Torsional levels of 3-nitropyrrole

Let φ be the O–N–C–C(also bonded to H and N) dihedral angle of 3-nitropyrrole (SMILES O=[N+]([O-])c1cc[nH]c1). In cm⁻¹, on 2π-periodic functions,

H = −F d²/dφ² + V, F = 0.745, V = 1227 − 1276 cos 2φ + 49 cos 4φ.

V was fitted to MP2/def2-TZVP energies along a relaxed scan (rms error 4 cm⁻¹), and F to the inverse reduced moment of inertia; the rounded numbers define H. Let E₀ < E₁ < … be the levels whose states are even in φ and have period π. Bound the ground level E₀ and the spacings above it, and find what they prove about the shape of 3-nitropyrrole. All claims are about this model, not about experiment.

Bounds, including derived ones, the tabulated min U and any figure marked "at least" or "at most", are rounded outwards (lower ones down, upper ones up). Percentages come from the printed numbers.

Between 0° and 90°, V peaks at 90° (2552.0). The well at 0° has V = 0.0000 and V″ = 4320.000, so its harmonic quantum is √(2·0.745·4320.000) = 80.2297 and its harmonic ground level 40.1149.

For any S(φ), Barta's inequality with exp S gives E₀ ≥ min U, where U = V − 0.745(S″ + S′²). A cosine series S makes U a polynomial in cos 2φ, whose minimum is checked by Sturm's theorem.

S = 13.36 cos 2φ gives U ≈ 961.050 − 1236.187 cos 2φ + 314.950 cos 4φ, with the minimum 39.592 at 6°.

S = 17.4048 cos 2φ − 0.9939 cos 4φ gives a U with the minima 40.01902 at 0° and 40.01926 at 9°.

S = 19.187197 cos 2φ − 1.7096953 cos 4φ + 0.120401 cos 6φ gives a U with the minima 40.027339 at 4° and 40.027341 at 13°.

cosines in S | best min U found | distance to the upper bound 40.027601, relative to the zero-point energy 40.0 | time
1 | 39.59 | 1.1% | 90 ms
2 | 40.0190 | 0.022% | 100 ms
3 | 40.02733 | 0.00068% | 200 ms

Excited levels need another argument. Keep cos mφ for even m ≤ M. Within the omitted waves H ≥ 0.745m², and only the first 2 of them couple back, so a finite matrix bounds every level from below. That floor passes E₁ only from m ≈ √(199.4/0.745) = 16.4. The upper ends are Ritz values, and the results after this table use M = 48. Rows that would repeat the one above are left out.

M | E₀ | E₁ | time
8 | [−255, 64] | [86, 492] | 5 ms
16 | [−96, 41] | [42, 222] | 7 ms
24 | [40.0194, 40.0289] | [154, 200] | 9 ms
32 | [40.027599, 40.027601] | [199.40895, 199.40964] | 10 ms
40 | [40.027600, 40.027601] | [199.409445, 199.409446] | 10 ms

In this table Barta's bound with 3 cosines is passed at M = 32. The lowest harmonic level, 40.1149, is too high by at least 0.087.

With E₁ in [199.409445, 199.409446], the spacing E₁ − E₀ is 159.38 to 159.39. The same truncation works in the other sectors, where the bounds are subtracted before rounding. Among sin mφ with even m, the lowest level is 79.875 to 79.876 above E₀. Among cos mφ with odd m, the lowest level is at most 2×10⁻⁹ above E₀. Among sin mφ with odd m, the lowest level is 79.875 to 79.876 above E₀. E₀ is about 2512.0 below the lowest peak, at 90°.

Gaps and ratios use the printed bounds unless stated. Intermediate decimals and uncertified values are each rounded from full precision, but the harmonic levels use the printed ones.